Entropy of a five-state model with exclusions on the square lattice

Each site of the infinite square lattice is in one of the states a, b, c, d, e. Nearest neighbours must form one of the pairs ab, ac, bd, ce, in either order. All allowed configurations have weight 1. Bound κ = lim Z^(1/N), where Z sums these weights on a rectangle of N sites with free boundaries. The entropy per site is ln κ.

Bounds are rounded outwards (lower ones down, upper ones up). Gaps and percentages come from the printed numbers.

Let λₙ and μₙ be the growth factors of Z per row on an open strip and on a cylinder, with rows of n sites. Building Z column by column instead uses a matrix S that is symmetric, because the weights are mirror symmetric. Rayleigh's principle for S, with half of a strip as trial vector, gives κ^(n−m) ≥ λₙ/λₘ for odd m < n, and tr Sⁿ gives κⁿ ≤ μₙ for even n (Calkin–Wilf).

Each growth factor is the top eigenvalue of a transfer matrix T. Rows equivalent under spatial symmetry or exchanging b with c and d with e form one class. Entry (i, j) sums the weights of all rows of class j that can follow one of class i. Rows that are forbidden, or that nothing can follow, are left out.

Strip of 1, on a, b, d: T = [0 2 0; 1 0 1; 0 1 0] has the characteristic factor x² − 3, so λ₁ = √3 ≈ 1.7321.
Strip of 2, on ab, bd: T = [2 1; 1 1], so λ₂ = (3 + √5)/2 ≈ 2.6180. Closing it changes nothing, so μ₂ = λ₂.
Strip of 3, on aba, abd, bab, bac, bdb, dbd: T = [0 0 2 2 1 0; 0 0 1 1 1 0; 2 2 0 0 0 1; 2 2 0 0 0 0; 1 2 0 0 0 1; 0 0 1 0 1 0] has the characteristic factor x⁶ − 17x⁴ + 17x² − 2, so λ₃ ≈ 3.9927.
Strip of 4, on abab, abac, abdb, babd, bace, bdbd: T = [2 2 1 1 1 1; 2 2 1 1 1 0; 1 1 1 1 1 1; 1 1 1 1 0 1; 1 1 1 0 1 0; 1 0 1 1 0 1] maps (58, 54, 40, 35, 30, 26) to (355, 329, 243, 213, 182, 159), so 182/30 ≤ λ₄ ≤ 355/58. Numerically, λ₄ ≈ 6.0973.
Cylinder of 4, on abab, abac, abdb, bdbd: T = [2 2 2 1; 2 2 2 0; 1 1 2 1; 1 0 2 1] has the characteristic factor x² − 6x + 2, so μ₄ = 3 + √7 ≈ 5.6458.

Each eigenvalue lies between a Rayleigh quotient and the largest ratio (Tv)ᵢ/vᵢ of a positive vector (Collatz–Wielandt), and what follows uses those enclosures unrounded, or the exact values. The table takes the best m, and gives the least gap so far in ln κ over the entropy, Δ ≈ 0.424 per site. The time at n = 5 includes finding μ₅.
n | m | κ ≥ | κ ≤ | gap/Δ | time
2 | 1 | 1.5115 | 1.6181 | 16% | <0.01 s
3 | 1 | 1.5182 | – | 15% | <0.01 s
4 | 3 | 1.5271 | 1.5415 | 2.2% | 0.01 s
5 | 3 | 1.5274 | – | 2.2% | 0.01 s
6 | 5 | 1.5278 | 1.5315 | 0.57% | 0.3 s
7 | 5 | 1.5278 | – | 0.57% | 0.4 s
8 | 7 | 1.5279 | 1.5291 | 0.19% | 11 s

Parity matters here: μ₃ = 0.

Altogether 0.42389 ≤ ln κ ≤ 0.42468. Averaging each interaction independently, like Pauling, gives κ ≈ 5 × (8/25)² = 0.51200, whose logarithm lies 258% of Δ below the lower bound.